Which orbitals give the best lower bound from a few operators: the π electrons of thioacrolein

Thioacrolein (C₃H₄S, SMILES C=CC=S, with its heavy atoms numbered from the left). Bond lengths in Å: C1–C2 1.34; C3–S 1.63. We keep 4 electrons in 4 delocalized RHF/6-31G orbitals, named by their main parts, and freeze the other 34. Filled in the mean field: 1 = p(C1) + p(C2) + p(C3) + p(S), 2 = p(C1) + p(C2) − p(C3) − p(S). Empty: 3 = p(C1) − p(C3) + p(S), 4 = p(C1) − p(C2) + p(C3).

Let a_p and b_p remove an up and a down electron from orbital p, and E_pq = a_p†a_q + b_p†b_q. Then H = Σ h_pq E_pq + ½ Σ (pq|rs) (E_pq E_rs − δ_qr E_ps) is defined by these rounded integrals, with h_pq = h_qp and (pq|rs) = (qp|rs) = (rs|pq). Any others are set to zero. That can drop small repulsion integrals, apart from their mean field, which we add to h. With that and the rounding, this H is only a model of the active space. Energies are in millihartree.
h11 = −1307, h22 = −1146, h33 = −1029, h44 = −916, h12 = −17, h13 = 92, h14 = 26, h23 = −25, h24 = 64, h34 = 17
(11|11) = 338, (11|22) = 296, (11|33) = 321, (11|44) = 360, (22|22) = 301, (22|33) = 301, (22|44) = 305, (33|33) = 348, (33|44) = 327, (44|44) = 431
(12|12) = 100, (13|13) = 74, (14|14) = 69, (23|23) = 80, (24|24) = 60, (34|34) = 96
(11|12) = 20, (11|13) = −46, (11|14) = −13, (11|23) = 22, (11|24) = −41, (11|34) = −5, (22|12) = −3, (22|13) = 6, (22|14) = −7, (22|23) = −7, (33|12) = −20, (33|13) = −34, (33|14) = 28, (33|23) = 16, (33|24) = −12, (33|34) = −34, (44|12) = 73, (44|13) = −44, (44|14) = −26, (44|23) = 55, (44|24) = −47, (44|34) = 40
(12|13) = 11, (12|14) = −18, (12|23) = 59, (12|34) = 84, (13|23) = −16, (13|24) = 55, (13|34) = 46, (14|23) = 37, (14|24) = 34, (14|34) = −16, (23|24) = 6, (23|34) = 39, (24|34) = 28

E₀ is the lowest energy of this finite-basis H for 4 electrons with total spin 0. ⟨H⟩ is linear in the moments γ_pq = ⟨E_pq⟩ and Γ(pq|rs) = ⟨E_pq E_rs⟩ − δ_qr γ_ps, the spin-free one- and two-electron reduced density matrices (RDMs). As H is real, we can take the state to be real, with γ_pq = γ_qp and Γ(pq|rs) = Γ(rs|pq) = Γ(qp|sr). Minimizing ⟨H⟩ over all values of the moments that meet a chosen set of necessary conditions is a semidefinite program, and gives a lower bound (the variational 2-RDM method, or bootstrap).

Our operators are the excitations E_pq, the triplet excitations M_pq = √6 b_p†a_q, the singlet pairs S_pq = b_q a_p + b_p a_q, the triplet pairs T_pq = √6 a_q a_p, the hole pairs S† and T†, and c_p = √2 a_p and c†. The square roots only clear fractions. Averaging a state over all directions of its spin leaves γ and Γ unchanged, so we always do so, for trial states too. Then γ and Γ determine the averages of our operators' products. Normal ordering gives
⟨E_pq†E_rs⟩ = δ_pr γ_qs + Γ(qp|rs)
⟨M_pq†M_rs⟩ = 3δ_pr γ_qs − Γ(qp|rs) − 2Γ(qs|rp)
⟨S_pq†S_rs⟩ = Γ(pr|qs) + Γ(ps|qr)
For holes, add 2δ_pq w_rs + 2δ_rs w_pq − δ_ps w_rq − δ_rq w_ps to each Γ(pq|rs), where w = δ − γ.

The N-representability conditions that we impose are:
- Sum rules, two for the number of electrons and one for the total spin: Σ γ_pp = 4, Σ_r Γ(pq|rr) = 3γ_pq and Σ_r Γ(pr|rq) = 0.
- Box bounds: 0 ≤ γ_pp ≤ 2, 0 ≤ Γ(pp|qq) ≤ 4, and any other γ is within ±1 and Γ within ±2.
- ⟨A†A⟩ ≥ 0 for each single operator A above.
- The square O†O has ⟨O†O⟩ ≥ 0 for every real combination O of the operators in a chosen basis, so that their moment matrix ⟨A†B⟩ is positive semidefinite. It has a block for each type of operator, and the constant 1 counts as type E. Complete blocks give the P (S, T), Q (S†, T†) and G (E, M) conditions.

This H is small enough to diagonalize, so we do that first. To make a trial state, we take the main kets of the exact lowest state, and optimize and round their amplitudes. This trial state, which we don't normalize, gives an upper bound. In its kets, pq creates the singlet pair a_p†b_q† + a_q†b_p†, and pp creates a_p†b_p†.
ψ = 100|11 22⟩ − 20|11 33⟩ + 10|12 34⟩ − 10|22 33⟩ − 9|22 44⟩ − 6|11 44⟩ + 5|11 23⟩ + 5|12 44⟩ − 4|12 33⟩ + 4|33 44⟩ − 3|11 34⟩ + 3|14 23⟩ + |14 22⟩ − |23 44⟩
Its energy is U ≈ −3337.860, and its correlation energy, counted from its first ket, is 55. The orbitals hold 1.93, 1.87, 0.13 and 0.06 electrons, each rounded separately. By the gap we mean U minus the lower bound, and by a gain or loss a rise or fall of the lower bound. We also solve with complete blocks beforehand, and use that bound and E₀ to judge our progress and decide when to stop.

We start with an empty basis. The bound is then −9681.

A complete block is the same condition in any orbitals, but a few operators are not, and nor are the box bounds. We add up to 24 operators in these orbitals, and then start again in atom-centred orbitals and localized orbitals that span the same space. To set that budget, we made a first run in each set of orbitals, not shown here. Each could go past 12 operators while its gap was still large, but had to stop once it had 24 or more. They added 24, 24 and 24 respectively, and all three were cut off with their gaps still large. We took the smallest number, but at least 12. At each step we look for single operators or small groups that would rule out the current minimizer, and shortlist them, mainly by cheap estimates that use ψ. We try each candidate by solving again, and keep the one that raises the bound most per operator. Those that we show or work through are picked afterwards: the winner, and a sample that favours large gains and violations. Choices are made before rounding, and ties or very near ties are broken arbitrarily. Gains, losses and computed bounds follow from the rounded gaps, so a very small gain or loss shows as zero. Moments, matrix entries, weights and other diagnostics are each rounded from unrounded values, so they can disagree in the last digits, or show as zero when small. Numbers are computed in floating point unless they are called proved. Proved bounds are rounded outwards, and the windows between them come from the printed numbers, as do percentages. By the minimizer we mean the optimal moments, taken near their analytic centre if they aren't unique.

In tables, O combines the new operators, and perhaps some already in the basis, so that its square has a negative average at the minimizer.

Steps 1 and 2, showing only what we keep:
step | gap | add | O | ⟨O†O⟩ | in ψ | gain
1 | 6343 | E12, E34, E43, E44 | E43 + E44 + 0.9 E12 + 0.9 E34 | −24 | 0.3 | 1317
2 | 5026 | E23 | E12 + E23 | −4.0 | 0.19 | 807

The dual solution is a certificate: it writes ⟨H⟩ as the bound plus nonnegative terms, such as weighted squares. A term's slack is its value in ψ, so the slacks add up to the gap and show where the bound, or ψ, falls short. In a tight certificate, an operator's square can therefore have a large weight only if the operator nearly annihilates ψ. A certificate's split into squares isn't unique, so squares that we quote in different places can come from different splits.

Step 3. The gap is 4219. We try 22 candidates, and show 8.
Terms with most slack, taking at most one from each block: 133(2 + Γ(12|23)) has 265; 110(2 + Γ(13|42)) has 224.
(a) The minimizer has Γ(13|22) = −2 (0.00 in ψ; coefficient 12 in ⟨H⟩, counting every term with this moment) and Γ(12|23) = −2 (−0.01 in ψ; coefficient 118 in ⟨H⟩). For A = S12† and B = S23†,
⟨A†A⟩ = 2 − γ11 − γ22 + Γ(11|22) + Γ(12|21) = 0
⟨A†B⟩ = −γ13 + Γ(12|23) + Γ(13|22) = −4, ⟨B†B⟩ = 2 − γ22 − γ33 + Γ(22|33) + Γ(23|32) = 0
So O = A + B has ⟨O†O⟩ = −8.0, against 0.08 in ψ.
Adding S12† and S23† would constrain Γ(12|23) and Γ(13|22), whose box-bound terms have slack 265 + 147 = 412. They gain 281.
(b) The minimizer has Γ(13|42) = −2 (0.04 in ψ; coefficient 110 in ⟨H⟩) and Γ(13|43) = −2 (0.00 in ψ; coefficient 92 in ⟨H⟩). For A = E13, B = E24, C = E34 and D = E31,
⟨A†A⟩ = γ33 + Γ(13|31) = 0
⟨A†B⟩ = Γ(13|42) = −2, ⟨B†B⟩ = γ44 + Γ(24|42) = 0
⟨A†C⟩ = Γ(13|43) = −2, ⟨B†C⟩ = Γ(24|43) = −2, ⟨C†C⟩ = γ44 + Γ(34|43) = 0
⟨A†D⟩ = Γ(13|13) = −2, ⟨B†D⟩ = Γ(13|24) = −2, ⟨C†D⟩ = γ14 + Γ(13|34) = −2, ⟨D†D⟩ = γ11 + Γ(13|31) = 2
So O = A + B + C + 0.8D has ⟨O†O⟩ = −20, against 0.7 in ψ.
Adding E13, E24 and E31 would constrain Γ(13|42), Γ(13|24), Γ(13|34), Γ(13|43) and 10 more, whose box-bound terms have slack 224 + 193 + 191 + 184 + 621 = 1413. They gain 1493, and separately they gain 429, 248 and 309.
(c) The minimizer has Γ(13|32) = 2 (−0.01 in ψ; coefficient −32 in ⟨H⟩), γ33 = 0, Γ(13|31) = 0 and Γ(23|32) = 0. For O = E13 − E23,
⟨O†O⟩ = [γ33 + Γ(13|31)] + [γ33 + Γ(23|32)] − 2Γ(13|32) = 0.00 + 0.00 − 4.00 = −4.00, against 0.18 in ψ.
Adding E13 would constrain Γ(13|34), Γ(13|43), Γ(13|32), Γ(13|44) and Γ(12|31), whose box-bound terms have slack 191 + 184 + 80 + 53 + 7 = 515. It gains 429.
Gains from other candidates: E13, E31 and E42 → 1343; E32 → 393; M11, M12 and M13 → 191; M12, M13 and M33 → 237; M13 and M22 → 283.
We keep E13, E24 and E31. The new certificate has E31 in the square of E24 + 0.67 E13 + 0.53 E31 + 0.46 E34 + …, with weight 103, and its cross terms with E31 supply all of the coefficient 110 of Γ(13|24) in ⟨H⟩.

Step 4. The gap is 2726. We try 22 candidates, and show 9.
The off-diagonal moments that lower the minimizer's energy most, relative to ψ, are Γ(12|23) = −2 (−0.01 in ψ; coefficient 118 in ⟨H⟩), Γ(12|12) = −2 (0.05 in ψ; coefficient 100 in ⟨H⟩), Γ(11|13) = 2 (0.00 in ψ; coefficient −92 in ⟨H⟩) and Γ(12|34) = −1.19 (−0.10 in ψ; coefficient 168 in ⟨H⟩).
add | O | ⟨O†O⟩ | in ψ | gain
E11 | E11 − E24 − 0.8 E34 | −4.9 | 3.9 | 128
E14, E33, E41 | E14 + E33 − 0.9 E34 + 0.9 E41 | −21 | 1.5 | 1546
E21 | E23 + 0.8 E21 | −3.2 | 0.18 | 523
E32 | E32 + 0.8 E23 + 0.7 E24 | −5.2 | 1.3 | 459
E33 | E33 + 0.7 E31 − 0.7 E34 | −6.2 | 1.2 | 345
E41 | E41 − E44 | −4.4 | 2.0 | 461
M13, M22 | M13 − 0.9 M22 | −8.1 | 0.17 | 248
S12, S23 | S23 + 0.8 S12 | −5.0 | 1.2 | 214
S12†, S14† | S14† − 0.9 S12† | −7.1 | 0.08 | 219
We keep E21.

Step 5. The gap is 2203. We try 22 candidates, and show 10.
Terms with most slack: 79(2 − Γ(12|41)) has 157; 74(2 + Γ(14|32)) has 150.
(a) The minimizer has Γ(11|24) = 2 (−0.01 in ψ; coefficient −82 in ⟨H⟩) and Γ(12|41) = 2 (0.00 in ψ; coefficient −36 in ⟨H⟩). For A = M12 and B = M14,
⟨A†A⟩ = 3γ22 − 2Γ(11|22) − Γ(12|21) = 0
⟨A†B⟩ = 3γ24 − 2Γ(11|24) − Γ(12|41) = −7.91, ⟨B†B⟩ = 3γ44 − 2Γ(11|44) − Γ(14|41) = 0.65
So O = A + B has ⟨O†O⟩ = −15, against 0.2 in ψ.
Adding M12 and M14 would constrain Γ(12|41) and Γ(11|24), whose box-bound terms have slack 157 + 79 = 236. They gain 202.
(b) The minimizer has Γ(33|34) = 2 (0.00 in ψ; coefficient −68 in ⟨H⟩), γ33 = 1, γ34 = 0.58, γ44 = 0.33, Γ(33|33) = 0, Γ(34|34) = −0.72 and Γ(34|43) = 0.16. For O = E33 − 0.9 E34 − 0.7 E43,
⟨O†O⟩ = [γ33 + Γ(33|33)] + 0.81[γ44 + Γ(34|43)] + 0.49[γ33 + Γ(34|43)] − 1.8[γ34 + Γ(33|34)] − 1.4Γ(33|34) + 1.26Γ(34|34) = 1.00 + 0.40 + 0.57 − 4.64 − 2.80 − 0.91 = −6.38, against 0.39 in ψ.
Adding E33 would constrain Γ(33|34), Γ(12|33), Γ(23|33) and Γ(24|33), whose box-bound terms have slack 136 + 101 + 68 + 37 = 342. It gains 344.
(c) The minimizer has Γ(14|42) = −2 (0.02 in ψ; coefficient 68 in ⟨H⟩), Γ(14|43) = −2 (0.00 in ψ; coefficient −32 in ⟨H⟩), Γ(14|41) = −0.33, Γ(24|42) = 0.16 and Γ(24|43) = −0.16. For O = E14 + 0.7 E24 + 0.7 E34,
⟨O†O⟩ = [γ44 + Γ(14|41)] + 0.49[γ44 + Γ(24|42)] + 0.49[γ44 + Γ(34|43)] + 1.4Γ(14|42) + 1.4Γ(14|43) + 0.98Γ(24|43) = 0.00 + 0.24 + 0.24 − 2.80 − 2.80 − 0.16 = −5.28, against 0.11 in ψ.
Adding E14 would constrain Γ(12|41), Γ(14|32), Γ(14|42), Γ(14|43) and 3 more, whose box-bound terms have slack 157 + 150 + 79 + 74 + 188 = 648. It gains 561.
Gains from other candidates: the constant → 202; E14, E33 and E41 → 1478; E22 → 325; E41 → 480; M11 and M24 → 204; S12 and S14 → 189; S12† and S14† → 257.
We keep E14. Since E14 takes an electron from the nearly empty orbital 4, it nearly annihilates ψ, and its square averages to only 0.026 there. The new certificate has E14 in the square of E14 − 0.34 E12 + 0.29 E24 + 0.25 E23 + …, with weight 147, and its cross terms with E14 supply all of the coefficient 74 of Γ(14|32) in ⟨H⟩.

Steps 6 to 15, showing only what we keep:
step | gap | add | O | ⟨O†O⟩ | in ψ | gain
6 | 1642 | E33 | E33 − 0.9 E34 − 0.7 E43 | −6.4 | 0.39 | 548
7 | 1094 | E32 | E32 + 0.9 E14 + 0.7 E23 | −5.3 | 1.3 | 372
8 | 722 | E41 | E41 + 0.9 E24 + 0.7 E14 | −4.2 | 1.5 | 266
9 | 456 | E22 | E22 + 0.8 E34 + 0.8 E43 | −5.0 | 3.9 | 199
10 | 257.1 | E42 | E24 + 0.8 E42 | −2.1 | 1.1 | 146.7
11 | 110.4 | 1 | E22 − 0.9 E12 − 0.7 E21 − 1.2 | −1.4 | 0.86 | 65.6
12 | 44.8 | S11, S22, S33, S44 | S33 + 0.8 S44 + 0.4 S22 + 0.3 S11 | −1.6 | 0.16 | 22.4
13 | 22.38 | S12, S34 | S34 + 0.7 S44 + 0.4 S12 | −0.51 | 0.084 | 6.80
14 | 15.58 | S13 | S33 − 0.6 S13 + 0.2 S22 + 0.1 S11 | −0.10 | 0.049 | 1.86
15 | 13.72 | S24 | S24 + 0.9 S34 + 0.2 S12 | −0.059 | 0.066 | 1.91

With 24 operators added, the bound is −3349.67 and the gap is 11.81.

The sum-of-squares certificate for the conditions that we chose, rounded to rational numbers and verified in exact arithmetic, proves E₀ ≥ −3349.67. These are some of its main squares:
weight | operator | slack
129 | E34 + 0.67 E23 + 0.6 E12 + 0.5 E21 + … | 3.5
103 | E13 + 0.46 E24 − 0.45 E23 − 0.77 + … | 2.1
35 | S44 + 0.7 S33 − 0.39 S24 − 0.29 S13 + … | 0.4
Since E34 takes an electron from the nearly empty orbital 4, it nearly annihilates ψ, and its square averages to only 0.086 there.

With the trial state, we have proved −3349.67 ≤ E₀ ≤ −3337.86, a window of 11.81, or 21% of ψ's correlation energy. Our earlier diagonalization gave E₀ ≈ −3338.20, so the lower bound is off by 11.47 and the upper by 0.34.

Now take atom-centred orbitals. In terms of the first set of orbitals χ, they are:
1 = p(C1) ≈ 0.42χ1 + 0.53χ2 + 0.51χ3 + 0.53χ4
2 = p(C2) ≈ 0.58χ1 + 0.41χ2 − 0.19χ3 − 0.68χ4
3 = p(C3) ≈ 0.55χ1 − 0.30χ2 − 0.63χ3 + 0.46χ4
4 = p(S) ≈ 0.43χ1 − 0.68χ2 + 0.56χ3 − 0.20χ4
The integrals are rounded afresh, so E₀ may change a little:
h11 = −1006, h22 = −1167, h33 = −1180, h44 = −1047, h12 = −140, h13 = 9, h23 = −119, h24 = 4, h34 = −105
(11|11) = 609, (11|22) = 331, (11|33) = 204, (11|44) = 130, (22|22) = 631, (22|33) = 317, (22|44) = 185, (33|33) = 628, (33|44) = 280, (44|44) = 479
(12|12) = 6, (23|23) = 4, (34|34) = 4
(11|12) = −12, (11|14) = 4, (11|23) = −3, (22|12) = −13, (22|23) = −7, (22|24) = 2, (22|34) = −3, (33|12) = −4, (33|23) = −7, (33|24) = 2, (33|34) = −12, (44|12) = −2, (44|14) = 2, (44|23) = −2, (44|34) = −3

As before, we first diagonalize H, solve with complete blocks, and make a trial state:
ψ = 50|12 34⟩ + 47|12 44⟩ + 37|22 34⟩ + 36|11 34⟩ + 36|22 44⟩ + 26|11 44⟩ + 24|12 33⟩ − 22|14 33⟩ + 20|13 44⟩ + 17|11 33⟩ − 17|14 22⟩ + 15|22 33⟩ + 15|23 44⟩ − 13|14 23⟩ − 13|24 33⟩ + 10|11 24⟩ − 6|13 22⟩ + 5|11 23⟩ + 3|33 44⟩
Its energy is U ≈ −3338.131, and its correlation energy, counted from the determinant of its most occupied natural orbitals, is 57. The orbitals hold 0.96, 0.99, 0.86 and 1.19 electrons.

With the same starting basis, the bound is −4213.

Step 1. The gap is 875. We try 22 candidates, and show 4.
Off the diagonal, the energy is lowered most by γ23 = 1 (0.37 in ψ; coefficient −238 in ⟨H⟩), γ12 = 1 (0.84 in ψ; coefficient −280 in ⟨H⟩), Γ(12|22) = 2 (0.43 in ψ; coefficient −26 in ⟨H⟩) and Γ(33|34) = 2 (0.30 in ψ; coefficient −24 in ⟨H⟩).
Gains from some candidates: E11, E33 and E34 → 104; E22 and E44 → 50; S11, S12 and S22 → 92; S33 and S34 → 42.
A larger group can help where its members can't. So when progress is slow, we may also add many of a block's operators at once, and repeatedly drop those that the certificate needs least. Of the groups along the way that are small enough for one step (never over 14) and keep over 15% of the gain that the pruning starts with, we take the one that gains most per operator. Blocks that are hardly violated or lack fewer than four operators are left out. A dash means that the operators added gain too little to be worth pruning, or that pruning left no such group.
block | lowest eigenvalue if complete | missing operators | gain from all | group left by pruning | its gain | per operator
E | −10 | 17 | 817 | 1, E11, E12, E21, E22, E23, E32, E33 | 599 | 75
M | −25 | 16 | 729 | M12, M13, M14, M21, M23, M24, M31, M32, M41, M42 | 586 | 59
S | −13 | 10 | 420 | S11, S12, S13, S14, S22, S23, S24, S33, S34, S44 | 420 | 42
S† | −10 | 10 | 316 | S11†, S12†, S13†, S14†, S22†, S23†, S24†, S33†, S34†, S44† | 316 | 32
T | −4.2 | 6 | 279 | T12, T13, T14, T23, T24, T34 | 279 | 47
T† | −4.2 | 6 | 279 | T12†, T13†, T14†, T23†, T24†, T34† | 279 | 47
c | −1.3 | 4 | 76 | – | – | –
c† | −1.0 | 4 | 12 | – | – | –
We keep the constant, E11, E12, E21, E22, E23, E32 and E33.

Steps 2 and 3, showing only what we keep:
step | gap | add | O | ⟨O†O⟩ | in ψ | gain
2 | 275.9 | E34, E43 | E33 − 0.9 E34 − 0.8 E43 | −7.7 | 1.1 | 124.0
3 | 151.9 | E42 | E42 + 0.7 E33 − 0.6 E12 | −4.7 | 0.43 | 23.9

If a square averages to −v at the minimizer, forcing it up to zero should raise the bound by about kv²/2, where k is its stiffness. A new operator often gains more than that, since it allows other squares too. One extra solve gives the stiffness of every square: 1/k = gᵀ(∇²Φ)⁻¹g, where g is the gradient of that average with respect to the independent moments, and Φ = −μ Σ log det is the interior-point solver's barrier, summed over the blocks and scalar inequalities, at the central path's point with μ = gap/200. These estimates can be a poor guide, so we leave them out at steps where box bounds account for much of the gap.

Step 4. The gap is 128.0. We try 22 candidates, and show 6.
Terms with most slack: the square of E23 + 0.89 E32 − 0.77 E42 + 0.63 E33 + … with weight 14 has 40.
Off the diagonal, the energy is lowered most by γ23 = 0.53 (0.37 in ψ; coefficient −238 in ⟨H⟩), Γ(11|14) = −2 (−0.13 in ψ; coefficient 8 in ⟨H⟩) and γ12 = 0.89 (0.84 in ψ; coefficient −280 in ⟨H⟩).
add | lowest eigenvector of the enlarged matrix | eigenvalue −v | eigenvector's square in ψ | k | kv²/2 | gain
E13 | 0.7 E13 − 0.5 E43 + 0.3 E11 − 0.2 E12 + … | −2.2 | 0.16 | 1.9 | 4.6 | 14.9
E24 | 0.7 E24 − 0.6 E23 + 0.3 E34 − 0.2 E32 + … | −0.82 | 0.14 | 69 | 23 | 41.7
E31 | 0.7 E31 − 0.5 E34 + 0.4 E33 + 0.2 + … | −1.8 | 0.38 | 1.3 | 2.1 | 5.1
M11, M41 | 0.7 M41 − 0.7 M11 | −4.4 | 1.1 | 3.1 | 30 | 6.1
M14, M33, M41 | 0.7 M33 + 0.5 M41 + 0.5 M14 | −4.7 | 1.3 | 0.079 | 0.9 | 1.2
S11, S14 | 0.7 S11 + 0.7 S14 | −3.4 | 0.38 | 6.8 | 39 | 6.8
We keep E24, which moves an electron from p(S) to p(C2). The new certificate has E24 in the square of E24 − 0.91 E23 − 0.32 E32 + 0.22 E11 + …, with weight 39, and its cross terms with E24 supply −70 of the coefficient −210 of γ34 in ⟨H⟩.

Step 5. The gap is 86.3. We try 22 candidates.
Terms with most slack: the square of E12 + 0.61 E21 − 0.51 E33 − 0.7 + … with weight 29 has 20; 4.0(2 + Γ(11|14)) has 7; 4.0(2 − Γ(13|34)) has 7.
Off the diagonal, the energy is lowered most by Γ(11|14) = −2 (−0.13 in ψ; coefficient 8 in ⟨H⟩), γ13 = −0.37 (0.09 in ψ; coefficient 18 in ⟨H⟩) and γ23 = 0.403 (0.369 in ψ; coefficient −238 in ⟨H⟩).
As a check, we then solve for each operator not yet in block E, with these gains: E13 → 7.9; E14 → 12.6; E31 → 6.7; E41 → 15.4; E44 → 0.0.
The best of these is also the best of our candidates. We keep E41, which moves an electron from p(C1) to p(S).

Steps 6 to 12, showing only what we keep:
step | gap | add | O | ⟨O†O⟩ | in ψ | gain
6 | 70.9 | E31 | E31 − 0.8 E32 + 0.5 E33 | −1.7 | 0.15 | 8.6
7 | 62.3 | S34†, S44† | S44† + 0.3 S34† | −0.20 | 0.027 | 14.5
8 | 47.8 | S33† | S44† + 0.9 S33† + 0.7 S34† | −1.3 | 0.34 | 6.8
9 | 41.0 | S11, S12, S22 | S11 + 0.9 S22 − 0.7 S12 | −1.5 | 0.39 | 19.9
10 | 21.10 | E14 | E24 + 0.8 E14 + 0.6 E42 + 0.4 E34 | −0.19 | 0.19 | 2.38
11 | 18.72 | S12†, S22† | S22† + S33† + 0.8 S12† + 0.5 S34† | −0.40 | 0.69 | 2.51
12 | 16.21 | S11† | S12† + 0.9 S11† + 0.7 S22† | −0.20 | 0.041 | 1.47

With 24 operators added, the bound is −3352.87 and the gap is 14.74.

The sum-of-squares certificate for the conditions that we chose, rounded to rational numbers and verified in exact arithmetic, proves E₀ ≥ −3352.87. These are some of its main squares:
weight | operator | slack
356 | E22 + 0.47 E11 + 0.29 E33 − 1.73 + … | 1.4
221 | E11 + 0.35 E21 − 0.31 E12 − 1.17 + … | 1.1
200 | E33 + 0.26 E43 − 0.22 E32 − 0.93 + … | 2.7
The operator E11 − E12 takes an electron from the antibonding combination of p(C1) and p(C2), φ1 − φ2 (where φ_p is orbital p), which holds only 0.13 electrons. So its square averages to only 0.29 in ψ, against 1.2 for E11 alone.

With the trial state, we have proved −3352.87 ≤ E₀ ≤ −3338.13, a window of 14.74, or 26% of ψ's correlation energy. Our earlier diagonalization gave E₀ ≈ −3338.22, so the lower bound is off by 14.65 and the upper by 0.09.

Now take localized orbitals. In terms of the first set of orbitals χ, they are:
1 = π(C1–C2) ≈ 0.80χ1 + 0.60χ2
2 = π(C3–S) ≈ 0.60χ1 − 0.80χ2
3 = π*(C3–S) ≈ −0.82χ3 + 0.57χ4
4 = π*(C1–C2) ≈ 0.57χ3 + 0.82χ4
The integrals are rounded afresh, so E₀ may change a little:
h11 = −1266, h22 = −1187, h33 = −1006, h44 = −939, h12 = −72, h13 = −14, h14 = 83, h23 = −83, h24 = 13, h34 = 48
(11|11) = 429, (11|22) = 209, (11|33) = 261, (11|44) = 445, (22|22) = 385, (22|33) = 379, (22|44) = 202, (33|33) = 450, (33|44) = 246, (44|44) = 491
(12|12) = 13, (13|13) = 30, (14|14) = 129, (23|23) = 110, (24|24) = 13, (34|34) = 15
(11|12) = −9, (11|13) = −44, (11|14) = −16, (11|23) = 56, (11|24) = −33, (11|34) = 28, (22|12) = 22, (22|13) = 40, (22|14) = −30, (22|23) = −14, (22|24) = 31, (22|34) = −6, (33|12) = 38, (33|13) = 51, (33|14) = −47, (33|23) = 66, (33|24) = 22, (33|34) = 11, (44|12) = −18, (44|13) = −54, (44|14) = 8, (44|23) = 47, (44|24) = −41, (44|34) = 25
(12|13) = 15, (12|14) = −22, (12|23) = 21, (12|24) = 6, (12|34) = 5, (13|14) = 2, (13|23) = 15, (13|24) = 11, (13|34) = −7, (14|23) = −6, (14|24) = −18, (14|34) = −33, (23|24) = −15, (23|34) = 18

As before, we first diagonalize H, solve with complete blocks, and make a trial state:
ψ = 200|11 22⟩ − 42|11 33⟩ − 39|22 44⟩ + 12|11 34⟩ − 11|12 44⟩ + 10|11 23⟩ − 10|13 24⟩ + 8|33 44⟩ − 5|11 44⟩ − 4|11 24⟩ − 4|13 22⟩ − 4|14 23⟩ − 4|22 33⟩ + 3|14 22⟩ + 3|22 34⟩ + 2|13 44⟩ − 2|23 44⟩
Its energy is U ≈ −3336.631, and its correlation energy, counted from its first ket, is 55. The orbitals hold 1.91, 1.89, 0.10 and 0.10 electrons.

With the same starting basis, the bound is −8108.

Steps 1 and 2, showing only what we keep:
step | gap | add | O | ⟨O†O⟩ | in ψ | gain
1 | 4771 | M21, M22, M23 | M22 + M23 − 0.9 M21 | −40 | 0.4 | 950
2 | 3821 | M24 | M23 + M24 | −18 | 0.1 | 500

Step 3. The gap is 3321. We try 22 candidates, and show 9.
Terms with most slack: 190(2 + Γ(13|33)) has 380; 129(2 + Γ(14|14)) has 211; 101(2 + Γ(24|33)) has 202.
(a) The minimizer has Γ(13|33) = −2 (0.00 in ψ; coefficient 102 in ⟨H⟩), γ33 = 0, Γ(13|31) = 0 and Γ(33|33) = 0. For O = E13 + E33,
⟨O†O⟩ = [γ33 + Γ(13|31)] + [γ33 + Γ(33|33)] + 2Γ(13|33) = 0.00 + 0.00 − 4.00 = −4.00, against 0.21 in ψ.
Adding E13 and E33 would constrain Γ(13|33), whose box-bound term has slack 380. They gain 101.
(b) The minimizer has Γ(13|32) = −2 (−0.01 in ψ; coefficient 30 in ⟨H⟩), Γ(12|33) = −2 (0.01 in ψ; coefficient 76 in ⟨H⟩), γ11 = 2, Γ(11|22) = 4 and Γ(12|21) = −2. For O = M21 − M33,
⟨O†O⟩ = [3γ11 − 2Γ(11|22) − Γ(12|21)] + [3γ33 − 3Γ(33|33)] + 2[Γ(12|33) + 2Γ(13|32)] = 0.00 + 0.00 − 12.00 = −12.00, against 0.3 in ψ.
Adding M33 would constrain Γ(24|33), Γ(13|32), Γ(23|34) and Γ(12|33), whose box-bound terms have slack 202 + 131 + 123 + 116 = 572. It gains 377.
(c) The minimizer has Γ(12|32) = −2 (−0.01 in ψ; coefficient 42 in ⟨H⟩), Γ(23|23) = −2 (−0.39 in ψ; coefficient 110 in ⟨H⟩), Γ(11|33) = 0 and Γ(22|22) = 2. For O = S13 + S33 + 0.7 S22,
⟨O†O⟩ = [Γ(11|33) + Γ(13|31)] + 2Γ(33|33) + 0.98Γ(22|22) + 4Γ(13|33) + 2.8Γ(12|32) + 2.8Γ(23|23) = 0.00 + 0.00 + 1.96 − 8.00 − 5.60 − 5.60 = −17.24, against 1.0 in ψ.
Adding S13, S22 and S33 would constrain Γ(13|33), Γ(23|23) and Γ(12|32), whose box-bound terms have slack 380 + 177 + 83 = 640. They gain 505.
Gains from other candidates: M12 → 162; M13 → 264; M14, M34 and M44 → 631; M32 → 228; M42 → 103; S23 and S34 → 231.
We keep M33, which flips the spin in π*(C3–S).

Step 4. The gap is 2944. We try 22 candidates, and show 9.
(a) The minimizer has Γ(33|34) = 2 (−0.02 in ψ; coefficient 22 in ⟨H⟩) and Γ(23|24) = 2 (0.11 in ψ; coefficient −30 in ⟨H⟩). For A = S33†, B = S34† and C = S22†,
⟨A†A⟩ = 4 − 4γ33 + 2Γ(33|33) = 0
⟨A†B⟩ = −2γ34 + 2Γ(33|34) = 6, ⟨B†B⟩ = 2 − γ33 − γ44 + Γ(33|44) + Γ(34|43) = 1.82
⟨A†C⟩ = 2Γ(23|23) = −4, ⟨B†C⟩ = 2Γ(23|24) = 4, ⟨C†C⟩ = 4 − 4γ22 + 2Γ(22|22) = 1.16
So O = A − 0.9B + 0.8C has ⟨O†O⟩ = −21, against 3.7 in ψ.
Adding S22†, S33† and S34† would constrain Γ(23|23), γ34, Γ(23|24) and Γ(33|34), whose box-bound terms have slack 177 + 146 + 57 + 57 = 437. They gain 294.
(b) The minimizer has Γ(12|42) = −2 (0.00 in ψ; coefficient 12 in ⟨H⟩) and Γ(23|24) = 2 (0.11 in ψ; coefficient −30 in ⟨H⟩). For A = M42, B = M21 and C = M23,
⟨A†A⟩ = 3γ22 − 2Γ(22|44) − Γ(24|42) = 0
⟨A†B⟩ = −3Γ(12|42) = 6, ⟨B†B⟩ = 3γ11 − 2Γ(11|22) − Γ(12|21) = 1.74
⟨A†C⟩ = −3Γ(23|24) = −6, ⟨B†C⟩ = 3γ13 − Γ(12|23) − 2Γ(13|22) = 2.17, ⟨C†C⟩ = 3γ33 − 2Γ(22|33) − Γ(23|32) = 3.27
So O = A − 0.7B + 0.7C has ⟨O†O⟩ = −16, against 5.3 in ψ.
Adding M42 would constrain Γ(24|33), Γ(23|24), Γ(24|24) and Γ(12|42), whose box-bound terms have slack 140 + 57 + 25 + 24 = 246. It gains 133.
(c) The minimizer has Γ(33|34) = 2 (−0.02 in ψ; coefficient 22 in ⟨H⟩), γ34 = −1 (−0.04 in ψ; coefficient 96 in ⟨H⟩), γ33 = 1.09, γ44 = 0.91, Γ(33|33) = 0.18, Γ(33|44) = 0.91 and Γ(34|43) = 0.91. For O = M34 + 0.9 M33,
⟨O†O⟩ = [3γ44 − 2Γ(33|44) − Γ(34|43)] + 0.81[3γ33 − 3Γ(33|33)] + 1.8[3γ34 − 3Γ(33|34)] = 0.00 + 2.21 − 16.20 = −13.99, against 0.2 in ψ.
Adding M34 would constrain γ34, Γ(23|43), Γ(33|34), Γ(14|32) and 2 more, whose box-bound terms have slack 146 + 72 + 57 + 24 + 25 = 324. It gains 206.
Gains from other candidates: E13 and E33 → 99; M13 → 517; M41 → 184; M43 → 119; M44 → 119; S13 and S33 → 221.
We keep M13, which moves an electron from π*(C3–S) to π(C1–C2) and flips its spin.

Step 5. The gap is 2427. We try 22 candidates, and show 10.
Terms with most slack: 129(2 + Γ(14|14)) has 211; 110(2 + Γ(23|23)) has 177; 84(2 − Γ(13|44)) has 168.
Off the diagonal, the energy is lowered most by Γ(11|23) = −2 (0.14 in ψ; coefficient 112 in ⟨H⟩), Γ(13|44) = 2 (0.01 in ψ; coefficient −108 in ⟨H⟩) and Γ(14|14) = −2 (−0.37 in ψ; coefficient 129 in ⟨H⟩).
add | O | ⟨O†O⟩ | in ψ | gain
E13, E44 | E13 − 0.8 E44 | −2.6 | 0.13 | 69
M11 | M24 + 0.9 M11 | −8.6 | 0.10 | 150
M12 | M12 − 0.9 M13 | −11 | 0.2 | 211
M14, M34, M41 | M34 + 0.9 M33 + 0.5 M14 + 0.5 M41 | −32 | 2.2 | 973
M32 | M32 − 0.8 M13 + 0.8 M24 | −16 | 5.1 | 294
M34 | M34 + 0.9 M33 | −14 | 0.2 | 221
M42 | M24 − M42 | −11 | 5.2 | 133
M44 | M44 + 0.9 M13 − 0.8 M24 | −14 | 0.1 | 150
S11, S44 | S44 + 0.9 S11 | −6.6 | 1.9 | 223
S22†, S33†, S34† | S33† + 0.9 S22† − 0.9 S34† | −22 | 3.6 | 301
We keep M14, M34 and M41. The new certificate has M41 in the square of M41 − 0.4 M14 + 0.39 M22 + 0.34 M33 + …, with weight 53, and its cross terms with M41 supply all of the coefficient 129 of Γ(14|14) in ⟨H⟩.

Steps 6 to 17, showing only what we keep:
step | gap | add | O | ⟨O†O⟩ | in ψ | gain
6 | 1454 | M43 | M34 − M43 | −12 | 0.6 | 315
7 | 1139 | M32 | M32 − 0.8 M13 + 0.8 M24 | −16 | 5.1 | 326
8 | 813 | M11 | M11 + 0.8 M14 − 0.7 M32 | −12 | 2.6 | 256
9 | 557 | M31 | M31 − 0.9 M13 | −10 | 5.3 | 127
10 | 430 | M12 | M12 − M21 | −12 | 0.6 | 60
11 | 370 | S22†, S23† | S23† − 0.8 S22† | −1.8 | 0.07 | 107
12 | 263.1 | S33† | S22† + 0.9 S33† | −1.5 | 1.8 | 53.6
13 | 209.5 | S34† | S22† + 0.7 S33† − 0.7 S34† | −1.3 | 1.5 | 34.2
14 | 175.3 | M42 | M24 − 0.8 M42 | −6.8 | 3.3 | 31.8
15 | 143.5 | S11†, S44† | S11† + 0.7 S44† + 0.4 S33† | −0.83 | 1.5 | 37.7
16 | 105.8 | S14†, S24† | S14† − 0.5 S24† + 0.2 S44† | −0.25 | 0.15 | 26.5
17 | 79.3 | S13† | S11† − 0.9 S13† − 0.6 S24† + 0.5 S44† | −0.21 | 0.36 | 9.0

With 24 operators added, the bound is −3406.9 and the gap is 70.3.

The sum-of-squares certificate for the conditions that we chose, rounded to rational numbers and verified in exact arithmetic, proves E₀ ≥ −3407.0. These are some of its main squares:
weight | operator | slack
120 | S23† − 0.27 S24† − 0.27 S22† + 0.1 S13† + … | 2
66 | S22† + 0.38 S33† − 0.24 S34† + 0.22 S13† + … | 11
56 | M14 + 0.62 M34 + 0.29 M24 + 0.29 M43 + … | 18
To see why S22† and S33† go together, note that S22†|11 33⟩ = S33†|11 22⟩. These kets have amplitudes −42 and 200 in ψ, so they cancel in S22† + 0.21 S33†. Its square averages to 0.030 in ψ, against 0.19 for S22† alone.

With the trial state, we have proved −3407.0 ≤ E₀ ≤ −3336.6, a window of 70.4, or 1.3 times ψ's correlation energy. Our earlier diagonalization gave E₀ ≈ −3336.9, so the lower bound is off by 70.1 and the upper by 0.3.

Each set of orbitals has its own trial state, and complete blocks would leave them gaps of 2.273, 2.048 and 2.133. So to compare them, we give how far each gap is above that:
operators added, at most | delocalized orbitals | atom-centred orbitals | localized orbitals
0 | 6341 | 873 | 4769
5 | 4217 | 873 | 2942
10 | 1640 | 149.9 | 1137
14 | 254.8 | 60.3 | 368
19 | 42.5 | 39.0 | 141.4
24 | 9.54 | 12.69 | 68.2